Weighted Anderson clusters for the spin-(1, ½, ½, ½, ½, 1) Heisenberg para-phenylene chain

Each cell n ∈ ℤ has spins aₙ, bₙ, cₙ, dₙ, fₙ and gₙ of lengths 1, ½, ½, ½, ½ and 1 (ħ = 1), and

H = Σₙ [aₙ·bₙ + aₙ·cₙ + bₙ·dₙ + cₙ·fₙ + dₙ·gₙ + fₙ·gₙ + 2 gₙ·aₙ₊₁].

Bound the ground-state energy per cell, e, by sharing each coupling among its copies in a finite cluster, equally and then optimally.

Gaps and percentage ranges come from the printed, rounded bounds, and the ranges are rounded outwards (lower ends down, upper ends up).

If the translates of K add up to H, then e is at least K's lowest level. All bounds are verified and rounded outwards. On the consecutive sites a₁, b₁, c₁, d₁, f₁, g₁, a₂ (written a₁…a₂), equal shares give

K = a₁·b₁ + a₁·c₁ + b₁·d₁ + c₁·f₁ + d₁·g₁ + f₁·g₁ + 2 g₁·a₂.

The lowest sectors of K begin at −6.185 for total spin 0 (13 multiplets), −7.009 for 1 (30), −5.565 for 2 (29) and −3.265 for 3 (17). So e ≥ −7.009.

On b₁…d₂, equal shares give

K = a₂·b₂ + a₂·c₂ + (1/2) (b₁·d₁ + b₂·d₂) + c₁·f₁ + d₁·g₁ + f₁·g₁ + 2 g₁·a₂.

The lowest sectors of K begin at −6.72001 for total spin ½ (62 multiplets), −6.417 for 3/2 (83), −5.513 for 5/2 (62) and −4.054 for 7/2 (29). So e ≥ −6.721.

The lowest multiplet has ⟨b₁·d₁⟩ = −0.37 and ⟨b₂·d₂⟩ = −0.56. To first order, moving part of a positive coupling to a copy with a higher mean raises the level. Optimizing and rounding gives

K = a₂·b₂ + a₂·c₂ + 0.75 b₁·d₁ + 0.25 b₂·d₂ + c₁·f₁ + d₁·g₁ + f₁·g₁ + 2 g₁·a₂.

The lowest sectors of K begin at −6.699 for total spin ½, −6.548 for 3/2, −5.523 for 5/2 and −4.055 for 7/2. So e ≥ −6.699.

Matrix-product states of bond dimension χ give e ≤ −5.989 (χ = 2), −6.393 (χ = 4), −6.499 (χ = 8), −6.512 (χ = 16) and −6.513 (χ = 32 to 48). For 11 of the 22 clusters tried, picked by their results, the table has the lower bound with equal shares, that level's total spin, and the bound with optimized shares. A gap is the distance to −6.513 as a fraction of |e| ≈ 6.513.

cluster | spins | states | equal shares | total spin | gap | optimized | gap | time
a₁…a₂ | 7 | 432 | −7.009 | 1 | 7.6% | −7.009 | 7.6% | 0.02 s
b₁…c₂ | 8 | 576 | −6.724 | 1 | 3.2% | −6.724 | 3.2% | 0.02 s
c₁…d₂ | 8 | 576 | −6.937 | 0 | 6.5% | −6.937 | 6.5% | 0.02 s
d₁…f₂ | 8 | 576 | −6.724 | 1 | 3.2% | −6.724 | 3.2% | 0.02 s
a₁…b₂ | 8 | 864 | −6.931 | ½ | 6.4% | −6.930 | 6.4% | 0.04 s
f₁…g₂ | 8 | 864 | −6.931 | ½ | 6.4% | −6.930 | 6.4% | 0.04 s
g₁…a₃ | 8 | 1296 | −6.767 | 0 | 3.9% | −6.767 | 3.9% | 0.03 s
b₁…d₂ | 9 | 1152 | −6.721 | ½ | 3.2% | −6.699 | 2.9% | 0.07 s
b₁…f₂ | 10 | 2304 | −6.645 | 0 | 2.0% | −6.645 | 2.0% | 0.04 s
d₁…a₃ | 10 | 5184 | −6.728 | 1 | 3.3% | −6.613 | 1.5% | 0.1 s
a₁…f₂ | 11 | 6912 | −6.794 | 1 | 4.3% | −6.592 | 1.2% | 0.3 s

So −6.592 ≤ e ≤ −6.513. The lower bound comes from the row a₁…f₂, whose shares are listed below. The cluster c₁…d₂, which cuts a₁·c₁, b₁·d₁ on the left and c₂·f₂, d₂·g₂ on the right, leaves an optimized gap of 0.424, which is 2.0 times the 0.211 of b₁…c₂, which cuts a₁·b₁, a₁·c₁ on the left and b₂·d₂, c₂·f₂ on the right.

On a₁…f₂, the rounded shares below, listed from left to right, prove e ≥ −6.592. At the optimum, some state of the lowest level gives all copies of a term one mean. The means are uncertified.

term | copies' means at equal shares | new shares | common mean at the optimum | trial state
aₙ·bₙ | −0.88, −0.45 | 0.12, 0.88 | −0.607 | −0.614
aₙ·cₙ | −0.88, −0.45 | 0.12, 0.88 | −0.607 | −0.614
bₙ·dₙ | −0.30, −0.60 | 0.61, 0.39 | −0.471 | −0.439
cₙ·fₙ | −0.30, −0.60 | 0.61, 0.39 | −0.471 | −0.439
dₙ·gₙ | −0.60 | 1 | −0.607 | −0.614
fₙ·gₙ | −0.60 | 1 | −0.607 | −0.614
gₙ·aₙ₊₁ | −1.68 | 2 | −1.610 | −1.591

The classical energy is −4.5, so fluctuations deepen it by 44.7 to 46.5%. Linear spin-wave theory gives −6.3484, above [−6.592, −6.513].

With coupling J on gₙ·aₙ₊₁, the cluster b₁…d₂ has these rounded best shares. The upper bounds use χ ≤ 16.

J | equal-share bound | shares of bₙ·dₙ | e ≥ | e ≤
0.5 | −4.652 | 0.7, 0.3 | −4.643 | −4.432
1 | −5.247 | 0.75, 0.25 | −5.225 | −5.025
3 | −8.383 | 0.75, 0.25 | −8.368 | −8.183
4 | −10.162 | 0.7, 0.3 | −10.153 | −10.013